Relaxation rate of a facilitated spin chain

In equilibrium the sites of an infinite chain independently hold 0 or 1, with probabilities 1/4 and 3/4. Site i is redrawn at rate 1 if at least one of the sets {i − 1, i + 3}, {i + 1, i + 2} and {i + 2, i + 3} holds only 1's, and is frozen otherwise. Bound the generator's gap Δ.

All bounds are rounded outwards (lower ones down, upper ones up). The percentage width comes from the printed bounds.

Minus the generator is H = Σhᵢ, where hᵢ = g(1 − average over site i), and the rate g depends on the context, which is written with a dot for that site. A site with 111 on its right is always mobile, so that string can spread to free any site, and only constants are invariant.

On 2 free sites (in parentheses) between fixed ones, the nonzero blocks of H are
0(00,01)011 (and 7 more with this spectrum): [[3,−3], [−1,1]]/4, eigenvalues 0, 1
0(00,01,10,11)110 (and 4 more with this spectrum): [[6,−3,−3,0], [−1,4,0,−3], [−1,0,4,−3], [0,−1,−1,2]]/4, eigenvalues 0, 1 (×2), 2
0(01,10,11)101 (and 1 more with this spectrum): [[3,0,−3], [0,3,−3], [−1,−1,2]]/4, eigenvalues 0, 3/4, 5/4

On 3 free sites, the slowest blocks of H are
0(000,001,010,011,100,101,110,111)110 (and 1 more with this spectrum): [[6,−3,−3,0,0,0,0,0], [−1,7,0,−3,0,−3,0,0], [−1,0,4,−3,0,0,0,0], [0,−1,−1,5,0,0,0,−3], [0,0,0,0,6,−3,−3,0], [0,−1,0,0,−1,5,0,−3], [0,0,0,0,−1,0,4,−3], [0,0,0,−1,0,−1,−1,3]]/4, eigenvalues 0, 1/2, 1 (×2), 3/2 (×2), 2, …
0(010,011,110,111)001 (and 1 more with this spectrum): [[3,−3,0,0], [−1,4,0,−3], [0,0,3,−3], [0,−1,−1,2]]/4, eigenvalues 0, 1/2, 1, 3/2
0(010,011,100,101,110,111)011 (and 1 more with this spectrum): [[3,−3,0,0,0,0], [−1,4,0,0,0,−3], [0,0,6,−3,−3,0], [0,0,−1,4,0,−3], [0,0,−1,0,4,−3], [0,−1,0,−1,−1,3]]/4, characteristic polynomial x(x − 1)²(2x − 3)(16x² − 40x + 15), eigenvalues 0, (5 − √10)/4, 1 (×2), 3/2, (5 + √10)/4

Upper bounds. A test function Σₓe^(ikx)uₓ gives Δ ≤ f/S, its Dirichlet form over its variance, per site. Below, [w] is 1 where the string w occurs and 0 elsewhere. For u = [000000] at k = 0, f sums probability × rate × |change|² over one direction of each move that contributes: 00000(1→0)011 27/262144 × 1/4 × 4; 00000(1→0)11 27/65536 × 1/4 × 1; 10000(1→0)011 81/262144 × 1/4 × 1. S is the Fourier sum of the covariances at all distances, and both come from unrounded values. The best few distinct bounds from each length of string, with k the best multiple of π/2 or π/3 for each u:
u | mean | covariance at distance 0, 1, … | k | S | f | Δ ≤
[0] | 1/4 | 3/16 | 0 | 3/16 | 81/512 | 27/32
[00] | 1/16 | 15/256, 3/256 | 0 | 21/256 | 81/1024 | 27/28
[01] | 3/16 | 39/256, −9/256 | π | 57/256 | 27/128 | 18/19
[000] | 1/64 | 63/4096, 15/4096, 3/4096 | 0 | 99/4096 | 405/16384 | 45/44
[101] | 9/64 | 495/4096, −81/4096, 27/4096 | π | 711/4096 | 2619/16384 | 291/316
[0000] | 1/256 | 255/65536, 63/65536, 15/65536, 3/65536 | 0 | 417/65536 | 297/65536 | 99/139
[00000] | 1/1024 | 0.000976, 0.000243, 0.0000601, 0.0000143, … | 0 | 1695/1048576 | 297/262144 | 396/565
[000000] | 1/4096 | 0.000244, 0.0000610, 0.0000152, 3.76×10⁻⁶, … | 0 | 6813/16777216 | 297/1048576 | 528/757
Optimizing u on 2, 3, 7, 9 sites (2, 4, 64, 256 parameters, 0.4 s) gives Δ ≤ 0.806, 0.760, 0.320, 0.288 at k = 0.

Lower bounds. Let εₘ be the least nonzero level of m consecutive terms with the worst fixed boundary. Terms more than 3 apart commute, so their products are ≥ 0, and ‖h‖ ≤ 1. Squaring the block and adding its translates, as Knabe did, then gives Δ ≥ (mεₘ − 3²)/(m − 3), which no length below makes positive. More flexibly, a semidefinite program makes Σᵢⱼhᵢhⱼ/(m − |i − j|) − γΣhᵢ/m + Y⊗1 − 1⊗Y ≥ 0 on the block, where Y acts on the excited states of m − 1 terms, within each class of strings that they connect. Over all translates Y cancels and only distant products are missing, so H² ≥ γH and Δ ≥ γ.
m | largest matrix | εₘ ≥ | that boundary | unknowns in Y | γ | seconds
4 | 16 | 0.4382 | 0…110 | 211 | 0.0303 | 0.2
5 | 32 | 0.3486 | 0…001 | 935 | 0.169 | 0.7
6 | 64 | 0.3369 | 0…011 | 3921 | 0.209 | 14
7 | 128 | 0.3157 | 0…011 | – | not run | 0.1
8 | 256 | 0.2868 | 0…011 | – | not run | 0.3

What mattered at m = 5. Each version of that inequality is limited by a worst block state (uncertified), whose products at distance 0, 1, … add up to about the best γ, in units of its energy. With Y = 0 it has 21, 17, 16, 26, 20% of its energy on successive terms (averaged over degenerate states), whereas Y forces equal shares.
version | % of its energy in the leading contexts | products by distance | γ
Y = 0 | 1·111: 29, 0·011: 26, 0·111: 26, 1·110: 9, the rest: 10 | 1.000, 0.199, −0.754, −0.715, 0.005 | none
no products beyond distance 3 | 0·111: 18, 1·111: 18, 1·110: 16, 0·011: 15, the rest: 33 | 1.000, 0.113, −0.529, −0.457 | 0.127
full | 1·111: 21, 0·111: 18, 0·011: 15, 1·011: 13, the rest: 33 | 1.000, 0.097, −0.483, −0.463, 0.017 | 0.169

So 0.209 ≤ Δ ≤ 0.288, a width of 27% of the upper bound.